Delsarte–Yudin bounds for 22 particles on the sphere S⁴ with the attractive–repulsive power law r² − 3r

N = 22 classical particles lie on the unit sphere in ℝ⁵, and r is the chord between two. The energy E sums r² − 3r over all 231 pairs, and E₀ is its minimum. Particles may coincide.

Bounds, including those on the energy's second difference in N, are rounded outwards (lower ones down, upper ones up). Gaps and the slack on the trial come from the printed bounds.

Write r² − 3r as f(t), with t = x·y = 1 − r²/2. The zonal polynomials of S⁴ are P₁ = t, P₂ = (5t² − 1)/4, P₃ = (7t³ − 3t)/4, P₄ = (21t⁴ − 14t² + 1)/8, P₅ = (33t⁵ − 30t³ + 5t)/8, … By the addition theorem, each structure factor S_k = 1 + (1/11) Σ_pairs P_k(t) is a sum of squares. For h = Σ c_k P_k,
E = 242 c₀ − 11 h(1) + Σ_pairs (f − h) + 11 Σ_(k≥1) c_k S_k,
so E₀ ≥ 242 c₀ − 11 h(1) if h ≤ f and c₁, c₂, … ≥ 0. Numerically f = −2.11 + 0.286 P₁ + 0.582 P₂ + 0.288 P₃ + 0.176 P₄ + 0.120 P₅ + 0.0873 P₆ + 0.0666 P₇ + 0.0526 P₈ + … No coefficient with 1 ≤ k ≤ 20 is below −10⁻⁵.

Linear programs find h, and interval arithmetic proves h ≤ f. The dual optimum (uncertified) gives a particle w partners at each contact point t, and its first negative S_k shows the least degree worth trying next.
degree | t (w) with w ≥ 0.01 | f(t) | lower bound | next S_k ≤ −0.002 (k ≤ 20) | seconds
1 | −0.048 (21) | −2.247 | −519.2 | S₂ = −4.2 | 0.04
2 | −1 (3.1), 0.12 (17.9) | −2, −2.22 | −505.21 | S₃ = −3.7 | 0.04
3 | −0.532 (8.5), 0.282 (12.5) | −2.187, −2.159 | −501.378 | S₄ = −0.33 | 0.03
4 | −1 (0.31), −0.485 (8.7), 0.295 (12) | −2, −2.2, −2.152 | −501.260 | S₇ = −0.42 | 0.03
7 | −0.89 (0.6), −0.471 (8.5), 0.296 (11.9) | −2.053, −2.204, −2.152 | −501.253 | – | 0.04

The best of 300 descents has, numerically, 4 kinds of site (9 + 6 + 6 + 1), with t from −0.63 to 0.440. Its S_k start 1.8×10⁻⁶, 0.00058, 0.0078, 0.031, 2.4, 1.5, 0.33, 0.84. Its verified energy gives −501.253 ≤ E₀ ≤ −501.148. Random positions average −488.40, so the correlation energy (the amount that the upper bound saves) is 12.75. Relative to the correlation energy, the gap is 142% at degree 1, 32% at 2, 1.8% at 3, 0.88% at 4 and 0.82% at 7.

A short certificate is exactly
h = −2.12645 + 0.2387 P₁ + 0.4865 P₂ + 0.155 P₃ + 0.0336 P₄,
with h ≤ f proved on 14 subintervals. It has h(1) = −1.21265 against f(1) = 0, so E₀ ≥ −501.262. Its slack on the trial is 0.114. From unrounded values, the S_k supply 24.6% of that, including S₂ (2.7%), S₃ (11.8%) and S₄ (10.1%). The table shares out the rest, assigning the trial's pairs to the nearest local minimum of f − h.
t | P₁, P₂, P₃, P₄ | f | h | pairs | share of slack
−1 | −1, 1, −1, 1 | −2.00000 | −2.00005 | 0 | 0%
−0.485 | −0.485, 0.044, 0.164, −0.141 | −2.20011 | −2.20011 | 96 | 22.9%
0.295 | 0.295, −0.141, −0.176, −0.007 | −2.15230 | −2.15232 | 135 | 52.5%

The same h gives E₀ ≥ −1.063225N² + 0.606325N for every N.
N | lower | upper
20 | −413.164 | −413.010
21 | −456.1494 | −456.1119
22 | −501.262 | −501.148
23 | −548.501 | −548.328
24 | −597.866 | −597.676
With the best bounds for 22, this puts E₀(23) − 2E₀(22) + E₀(21) between −2.36 and −1.93.